Weighted Anderson clusters for the spin-½ Heisenberg distorted diamond chain

Each cell n ∈ ℤ has spins aₙ, bₙ and cₙ of length ½ (ħ = 1), and

H = Σₙ [aₙ·bₙ + cₙ·aₙ₊₁ + 0.5 bₙ·cₙ + 0.25 (aₙ·cₙ + bₙ·aₙ₊₁)].

Bound the ground-state energy per cell, e, by sharing each coupling among its copies in a finite cluster, equally and then optimally.

Gaps come from the printed, rounded bounds.

If the translates of K add up to H, then e is at least K's lowest level. All bounds are verified and rounded outwards. On the consecutive sites a₁, b₁, c₁, a₂ (written a₁…a₂), equal shares give

K = a₁·b₁ + c₁·a₂ + (1/2) b₁·c₁ + (1/4) (a₁·c₁ + b₁·a₂).

For total spin 0, with a₁ + b₁ of length 0 or 1, the matrix is [[−3/2, 0], [0, 0]]. The sectors of K begin at −1.5 for total spin 0 (2 multiplets), −0.576 for 1 (3) and 0.75 for 2 (1). So e ≥ −1.5.

On a₁…b₂, equal shares give

K = (1/2) (a₁·b₁ + a₂·b₂ + b₁·c₁) + c₁·a₂ + (1/4) (a₁·c₁ + b₁·a₂).

The sectors of K begin at −1.1854 for total spin ½ (5 multiplets), −0.666 for 3/2 (4) and 0.75 for 5/2 (1). So e ≥ −1.186.

The lowest multiplet has ⟨a₁·b₁⟩ = −0.75 and ⟨a₂·b₂⟩ = −0.26. To first order, moving part of a positive coupling to a copy with a higher mean raises the level. Optimizing and rounding gives

K = 0.25 a₁·b₁ + 0.75 a₂·b₂ + c₁·a₂ + 0.5 b₁·c₁ + 0.25 a₁·c₁ + 0.25 b₁·a₂.

The sectors of K begin at −1.099 for total spin ½, −0.771 for 3/2 and 0.75 for 5/2. The lowest is a root of 256λ³ + 256λ² − 36λ − 9. So e ≥ −1.099.

Matrix-product states of bond dimension χ give e ≤ −1.045 (χ = 2), −1.0673 (χ = 4), −1.0694 (χ = 8) and −1.0700 (χ = 16 to 48). For 13 of the 29 clusters tried, picked by their results, the table has the lower bound with equal shares, that level's total spin, and the bound with optimized shares. A gap is the distance to −1.0700 as a fraction of |e| ≈ 1.0700.

cluster | spins | states | equal shares | total spin | gap | optimized | gap | time
a₁…a₂ | 4 | 16 | −1.5 | 0 | 40% | −1.5 | 40% | 0.01 s
b₁…c₂ | 5 | 32 | −1.099 | ½ | 2.7% | −1.099 | 2.7% | 0.01 s
c₁…b₃ | 6 | 64 | −1.170 | 0 | 9.3% | −1.099 | 2.7% | 0.01 s
b₁…b₃ | 7 | 128 | −1.123 | ½ | 5.0% | −1.086 | 1.5% | 0.04 s
b₁…c₃ | 8 | 256 | −1.129 | 0 | 5.5% | −1.085 | 1.4% | 0.06 s
c₁…b₄ | 9 | 512 | −1.094 | ½ | 2.2% | −1.0782 | 0.77% | 0.05 s
a₁…a₄ | 10 | 1024 | −1.210 | 0 | 13% | −1.082 | 1.1% | 0.2 s
b₁…b₄ | 10 | 1024 | −1.114 | 0 | 4.1% | −1.0778 | 0.73% | 0.2 s
c₁…c₄ | 10 | 1024 | −1.114 | 0 | 4.1% | −1.0778 | 0.73% | 0.1 s
b₁…c₄ | 11 | 2048 | −1.108 | ½ | 3.6% | −1.0767 | 0.63% | 0.2 s
a₁…c₄ | 12 | 4096 | −1.169 | 0 | 9.3% | −1.0767 | 0.63% | 0.8 s
b₁…b₅ | 13 | 8192 | −1.097 | ½ | 2.5% | −1.0750 | 0.47% | 1 s
b₁…c₅ | 14 | 16384 | −1.106 | 0 | 3.4% | −1.0748 | 0.45% | 3 s

So −1.0748 ≤ e ≤ −1.0700. The lower bound comes from the row b₁…c₅, by a separate certificate that is not printed. Optimized, b₁…b₃ already beats the −1.094 of nine spins with equal shares. The cluster a₁…a₄, which cuts c₀·a₁, b₀·a₁ on the left and a₄·b₄, a₄·c₄ on the right, leaves an optimized gap of 0.0120, which is 1.5 times the 0.0078 of b₁…b₄, which cuts a₁·b₁, a₁·c₁ on the left and b₄·c₄, a₄·c₄, b₄·a₅ on the right. On b₁…c₄ optimizing gains 0.0313. With the rest kept equal, reweighting aₙ·bₙ and cₙ·aₙ₊₁ alone recovers 35% of the unrounded gain; bₙ·cₙ alone, 94%; aₙ·cₙ and bₙ·aₙ₊₁ alone, 76% (separate gains need not add up).

On b₁…c₅, the rounded shares below, listed from left to right, prove e ≥ −1.0757. This cluster's −1.0748 in the table above uses the shares before rounding. At the optimum, some state of the lowest level gives all copies of a term one mean. The means are uncertified.

term | copies' means at equal shares | new shares | common mean at the optimum | trial state
aₙ·bₙ | −0.62, −0.42, −0.57, −0.35 | 0.15, 0.38, 0.35, 0.12 | −0.490 | −0.490
cₙ·aₙ₊₁ | −0.35, −0.57, −0.42, −0.62 | 0.12, 0.36, 0.37, 0.15 | −0.490 | −0.490
bₙ·cₙ | −0.62, −0.05, −0.44, −0.05, −0.62 | 0.02, 0.13, 0.2, 0.13, 0.02 | −0.298 | −0.282
aₙ·cₙ | 0.01, 0.16, 0.001, 0.22 | 0.04, 0.1, 0.08, 0.03 | 0.110 | 0.103
bₙ·aₙ₊₁ | 0.22, 0.001, 0.16, 0.01 | 0.03, 0.08, 0.1, 0.04 | 0.110 | 0.103

Periodic rings have the uncertified energies per cell −1.0495 for 3 cells (above [−1.0748, −1.0700]), −1.0765 for 4 (below) and −1.0624 for 5 (above).

With coupling J on aₙ·cₙ and bₙ·aₙ₊₁, the cluster a₁…b₂ has these rounded best shares. The upper bounds use χ ≤ 16.

J | equal-share bound | shares of aₙ·bₙ | e ≥ | e ≤
0.125 | −1.201 | 0.25, 0.75 | −1.141 | −1.099
0.375 | −1.197 | 0.25, 0.75 | −1.102 | −1.048
0.5 | −1.242 | 0.25, 0.75 | −1.193 | −1.041
0.75 | −1.434 | 0.4, 0.6 | −1.420 | −1.163